Projector identities for a valence-bond solid on a tree of six sites

H is a sum over bonds i–j of polynomials in x = Sᵢ·Sⱼ (ħ = 1). Enclose its lowest eigenvalue E₀ for
  (a) spins 1/2, 2, 1/2, 2, 1/2, 1/2, with 2x on 1–2, 2–3, 4–5, 4–6; x³ + 14x² + 64x on 2–4
  (b) spins 1/2, 2, 1/2, 2, 1/2, 1/2, with 2x on 1–2, 2–3, 4–5, 4–6; x³ + 14x² + 63x on 2–4
  (c) spins 1/2, 2, 1/2, 2, 1/2, 1/2, with 2x on 1–2, 2–3, 4–5, 4–6; x³ + 14x² + 65x on 2–4
  (d) spins 1/2, 3/2, 1/2, 3/2, 1/2, 1/2, with 4x on 1–2, 2–3, 4–5, 4–6; 64x³ + 464x² + 974x on 2–4

Bounds are rounded outwards (lower ones down, upper ones up). Percentages come from the rounded numbers as printed.

(a) On a bond of total spin S, x = [S(S+1) − sᵢ(sᵢ+1) − sⱼ(sⱼ+1)]/2, which gives each term's whole spectrum:
bonds | S | x | term
1–2, 2–3, 4–5, 4–6 | 3/2, 5/2 | −3/2, 1 | −3, 2
2–4 | 0, 1, 2, 3, 4 | −6, −5, −3, 0, 4 | −96, −95, −93, 0, 544
The least values give E₀ ≥ 4·(−3) − 96 = −108.

Following Affleck, Kennedy, Lieb and Tasaki, split each spin s into 2s spins ½, put m singlets on each bond, and symmetrize each site. A bond then has S ≤ sᵢ + sⱼ − m. Expanding this state in coherent states shows that its ⟨x⟩ is (sᵢ + 1)(sⱼ + 1) times the mean of Ωᵢ·Ωⱼ for unit vectors with the weight Π(1 − Ωᵢ·Ωⱼ)ᵐ. On a bond in no loop, that mean is −m/(m + 2). In the valence-bond state,
  1–2, 2–3, 4–5, 4–6: m = 1 and S ≤ 3/2, so x = −3/2 and the term is −3
  2–4: m = 2 and S ≤ 2, so (x + 6)(x + 5)(x + 3) = x³ + 14x² + 63x + 90 vanishes and the term is −90 + x, with ⟨x⟩ = 3·3·(−1/2) = −9/2
This gives ⟨H⟩ = 4·(−3) − 189/2 = −213/2 = −106.5.

Hence −108 ≤ E₀ ≤ −106.5, a gap of 15% of the combined range of the leftover multiples of x (10). Numerically (uncertified) E₀ ≈ −106.6596, so the lower bound has 89% of the slack.

(b) The spectra are
bonds | S | x | term
1–2, 2–3, 4–5, 4–6 | 3/2, 5/2 | −3/2, 1 | −3, 2
2–4 | 0, 1, 2, 3, 4 | −6, −5, −3, 0, 4 | −90, −90, −90, 0, 540
The least values give E₀ ≥ 4·(−3) − 90 = −102.

In the valence-bond state,
  1–2, 2–3, 4–5, 4–6: m = 1 and S ≤ 3/2, so x = −3/2 and the term is −3
  2–4: m = 2 and S ≤ 2, so (x + 6)(x + 5)(x + 3) = x³ + 14x² + 63x + 90 vanishes and the term is −90
This gives ⟨H⟩ = 4·(−3) − 90 = −102. The bounds meet, so E₀ = −102.

(c) The spectra are
bonds | S | x | term
1–2, 2–3, 4–5, 4–6 | 3/2, 5/2 | −3/2, 1 | −3, 2
2–4 | 0, 1, 2, 3, 4 | −6, −5, −3, 0, 4 | −102, −100, −96, 0, 548
The least values give E₀ ≥ 4·(−3) − 102 = −114.

In the valence-bond state,
  1–2, 2–3, 4–5, 4–6: m = 1 and S ≤ 3/2, so x = −3/2 and the term is −3
  2–4: m = 2 and S ≤ 2, so (x + 6)(x + 5)(x + 3) = x³ + 14x² + 63x + 90 vanishes and the term is −90 + 2x, with ⟨x⟩ = 3·3·(−1/2) = −9/2
This gives ⟨H⟩ = 4·(−3) − 99 = −111.

Hence −114 ≤ E₀ ≤ −111, a gap of 15% of the combined range of the leftover multiples of x (20). Numerically E₀ ≈ −111.5917, so the lower bound has 80% of the slack.

(d) The spectra are
bonds | S | x | term
1–2, 2–3, 4–5, 4–6 | 1, 2 | −5/4, 3/4 | −5, 3
2–4 | 0, 1, 2, 3 | −15/4, −11/4, −3/4, 9/4 | −1005/2, −1001/2, −993/2, 10539/2
The least values give E₀ ≥ 4·(−5) − 1005/2 = −1045/2 = −522.5.

In the valence-bond state,
  1–2, 2–3, 4–5, 4–6: m = 1 and S ≤ 1, so x = −5/4 and the term is −5
  2–4: m = 1 and S ≤ 2, so (4x + 15)(4x + 11)(4x + 3) = 64x³ + 464x² + 972x + 495 vanishes and the term is −495 + 2x, with ⟨x⟩ = (5/2)·(5/2)·(−1/3) = −25/12
This gives ⟨H⟩ = 4·(−5) − 2995/6 = −3115/6 ≤ −519.1666.

Hence −522.5 ≤ E₀ ≤ −519.1666, a gap of 28% of the combined range of the leftover multiples of x (12). Numerically E₀ ≈ −519.6109, so the lower bound has 87% of the slack.